Handy–Bessis bounds for the well cosh 2x + cosh x

A particle on the whole line has H = ½p² + V, with V = cosh 2x + cosh x and ħ = m = 1. Bound the lowest level, E₀.

Bounds, including derived ones, are rounded outwards (lower ones down, upper ones up). Widths come from the printed numbers.

In z = eˣ the potential is 0.5z² + 0.5z + 0.5z⁻¹ + 0.5z⁻², and a prime is d/dx = z d/dz. The lowest state has no node, so μₜ = ∫zᵗψ dx are the moments of a positive measure. For a test function h, (H − E)h = R with
  R = −0.5h″ + (0.5z² + 0.5z + 0.5z⁻¹ + 0.5z⁻² − E)h.
At E = E₀, ∫Rψ dx = 0. Taking h = zᵗ for any integer t gives
  0.5μₜ₊₂ + 0.5μₜ₊₁ − [0.5t² + E]μₜ + 0.5μₜ₋₁ + 0.5μₜ₋₂ = 0
With μ₀ = 1 and μ₋ₜ = μₜ, in terms of E and μ₁,
  μ₂ = E − μ₁
  μ₃ = −1 − E + μ₁ + 2Eμ₁
  μ₄ = 5E + 2E² − 6μ₁ − 4Eμ₁
  μ₅ = −9 − 17E − 4E² + 15μ₁ + 24Eμ₁ + 4E²μ₁
  μ₆ = 10 + 97E + 46E² + 4E³ − 111μ₁ − 102Eμ₁ − 12E²μ₁

Their Hankel matrix must be positive, also when weighted by z. Where that fails, some h has R > 0, which the integral above forbids at E₀. At E = 2.5,
  h = z² − 8z + 21 − 8z⁻¹ + z⁻²
  h″ = 4z² − 8z − 8z⁻¹ + 4z⁻²
  R = 0.5z⁴ − 3.5z³ + 2z² + 31z − 59.5 + 31z⁻¹ + 2z⁻² − 3.5z⁻³ + 0.5z⁻⁴
R is positive for z > 0, with minimum 0.50 at z ≈ 1.00. As h > 0 too, the local energy E + R/h exceeds E, and E₀ > 2.5 (Barta).
At E = 3.16,
  h = z⁶ − 35z⁵ + 510z⁴ − 4000z³ + 18400z² − 49900z + 74320 − 49900z⁻¹ + 18400z⁻² − 4000z⁻³ + 510z⁻⁴ − 35z⁻⁵ + z⁻⁶
  h″ = 36z⁶ − 875z⁵ + 8160z⁴ − 36000z³ + 73600z² − 49900z − 49900z⁻¹ + 73600z⁻² − 36000z⁻³ + 8160z⁻⁴ − 875z⁻⁵ + 36z⁻⁶
  R = 0.5z⁸ − 17z⁷ + 216.34z⁶ − 1196.4z⁵ + 1491.4z⁴ + 15127.5z³ − 84479z² + 202044z − 266351.2 + 202044z⁻¹ − 84479z⁻² + 15127.5z⁻³ + 1491.4z⁻⁴ − 1196.4z⁻⁵ + 216.34z⁻⁶ − 17z⁻⁷ + 0.5z⁻⁸
R is positive for z > 0, with minimum 23 at z ≈ 1.00. Also h > 0, so E₀ > 3.16.
At E = 4,
  h = z³ − 13z² + 62z − 114 + 62z⁻¹ − 13z⁻² + z⁻³
  h″ = 9z³ − 52z² + 62z + 62z⁻¹ − 52z⁻² + 9z⁻³
  R = 0.5z⁵ − 6z⁴ + 16z³ + 52.5z² − 311z + 505 − 311z⁻¹ + 52.5z⁻² + 16z⁻³ − 6z⁻⁴ + 0.5z⁻⁵
R is positive for z > 0, with minimum 0.24 at z ≈ 0.510 and 1.96. Here h changes sign at z ≈ 0.361 and 2.77. Kept only where h < 0, so that hR < 0, the test function is a trial state of energy below E, so E₀ < 4.
At E = 3.25,
  h = z⁷ − 40z⁶ + 700z⁵ − 6940z⁴ + 42700z³ − 167600z² + 412500z − 588000 + 412500z⁻¹ − 167600z⁻² + 42700z⁻³ − 6940z⁻⁴ + 700z⁻⁵ − 40z⁻⁶ + z⁻⁷
  h″ = 49z⁷ − 1440z⁶ + 17500z⁵ − 111040z⁴ + 384300z³ − 670400z² + 412500z + 412500z⁻¹ − 670400z⁻² + 384300z⁻³ − 111040z⁻⁴ + 17500z⁻⁵ − 1440z⁻⁶ + 49z⁻⁷
  R = 0.5z⁹ − 19.5z⁸ + 302.25z⁷ − 2269.5z⁶ + 6835.5z⁵ + 15955z⁴ − 211595z³ + 810030z² − 1697075z + 2155900 − 1697075z⁻¹ + 810030z⁻² − 211595z⁻³ + 15955z⁻⁴ + 6835.5z⁻⁵ − 2269.5z⁻⁶ + 302.25z⁻⁷ − 19.5z⁻⁸ + 0.5z⁻⁹
R is positive for z > 0, with minimum 31 at z ≈ 0.693 and 1.44. Here h changes sign at z ≈ 0.230 and 4.35, so E₀ < 3.25.
The table has the best bounds found as more moments are used, each with an exactly checked h. Diagonalization guides the search for E. The interval's width is relative to the first excitation energy, E₁ − E₀ ≈ 2.61.

moments | matrix size | E₀ | width | seconds
z⁻² to z² | 3 | ≥ 1.9 | — | 0.03
z⁻³ to z³ | 4 | ≥ 1.9 | — | 0.04
z⁻⁴ to z⁴ | 5 | ≥ 2.6 | — | 0.03
z⁻⁵ to z⁵ | 6 | [2.6, 3.9] | 0.50 | 0.04
z⁻⁶ to z⁶ | 7 | [3.05, 3.9] | 0.33 | 0.05
z⁻⁷ to z⁷ | 8 | [3.05, 3.32] | 0.10 | 0.05
z⁻⁸ to z⁸ | 9 | [3.177, 3.32] | 0.055 | 0.07
z⁻¹⁰ to z¹⁰ | 11 | [3.208, 3.238] | 0.011 | 0.09
z⁻¹² to z¹² | 13 | [3.2153, 3.2217] | 0.0025 | 0.1
z⁻¹⁴ to z¹⁴ | 15 | [3.21690, 3.2184] | 5.7×10⁻⁴ | 0.2
z⁻¹⁶ to z¹⁶ | 17 | [3.21725, 3.21762] | 1.4×10⁻⁴ | 0.3

With moments from z⁻⁷ to z⁷: without the matrix weighted by z, only E₀ ≥ 0.8 is found.

Let E* be the lowest level for V = cosh 2x + 0.5 cosh x. With test functions h,
  R = −0.5h″ + (0.5z² + 0.25z + 0.25z⁻¹ + 0.5z⁻² − E)h
  0.5μₜ₊₂ + 0.25μₜ₊₁ − [0.5t² + E]μₜ + 0.25μₜ₋₁ + 0.5μₜ₋₂ = 0
  μ₂ = E − 0.5μ₁
  μ₃ = −0.5 − 0.5E + 0.25μ₁ + 2Eμ₁
  μ₄ = −0.75 + 4.25E + 2E² − 2.625μ₁ − 2Eμ₁
At E = 2.62,
  h = z⁶ − 35z⁵ + 510z⁴ − 4000z³ + 18430z² − 50200z + 75188 − 50200z⁻¹ + 18430z⁻² − 4000z⁻³ + 510z⁻⁴ − 35z⁻⁵ + z⁻⁶
  h″ = 36z⁶ − 875z⁵ + 8160z⁴ − 36000z³ + 73720z² − 50200z − 50200z⁻¹ + 73720z⁻² − 36000z⁻³ + 8160z⁻⁴ − 875z⁻⁵ + 36z⁻⁶
  R = 0.5z⁸ − 17.25z⁷ + 225.63z⁶ − 1343.05z⁵ + 2790.55z⁴ + 8097.5z³ − 60847.6z² + 152928.5z − 203662.56 + 152928.5z⁻¹ − 60847.6z⁻² + 8097.5z⁻³ + 2790.55z⁻⁴ − 1343.05z⁻⁵ + 225.63z⁻⁶ − 17.25z⁻⁷ + 0.5z⁻⁸
R is positive for z > 0, with minimum 4.1 at z ≈ 0.461 and 2.17. Also h > 0, so E* > 2.62.
At E = 2.8,
  h = z⁵ − 30z⁴ + 360z³ − 2180z² + 7050z − 11326 + 7050z⁻¹ − 2180z⁻² + 360z⁻³ − 30z⁻⁴ + z⁻⁵
  h″ = 25z⁵ − 480z⁴ + 3240z³ − 8720z² + 7050z + 7050z⁻¹ − 8720z⁻² + 3240z⁻³ − 480z⁻⁴ + 25z⁻⁵
  R = 0.5z⁷ − 14.75z⁶ + 157.2z⁵ − 675.75z⁴ + 345z³ + 6638.5z² − 22936.5z + 33057.8 − 22936.5z⁻¹ + 6638.5z⁻² + 345z⁻³ − 675.75z⁻⁴ + 157.2z⁻⁵ − 14.75z⁻⁶ + 0.5z⁻⁷
R is positive for z > 0, with minimum 3.3 at z ≈ 0.593 and 1.69. Here h changes sign at z ≈ 0.255 and 3.91, so E* < 2.8.
Moments from z⁻¹⁶ to z¹⁶ put E* in [2.66625, 2.66653], and E* − E₀ in [−0.55137, −0.55072].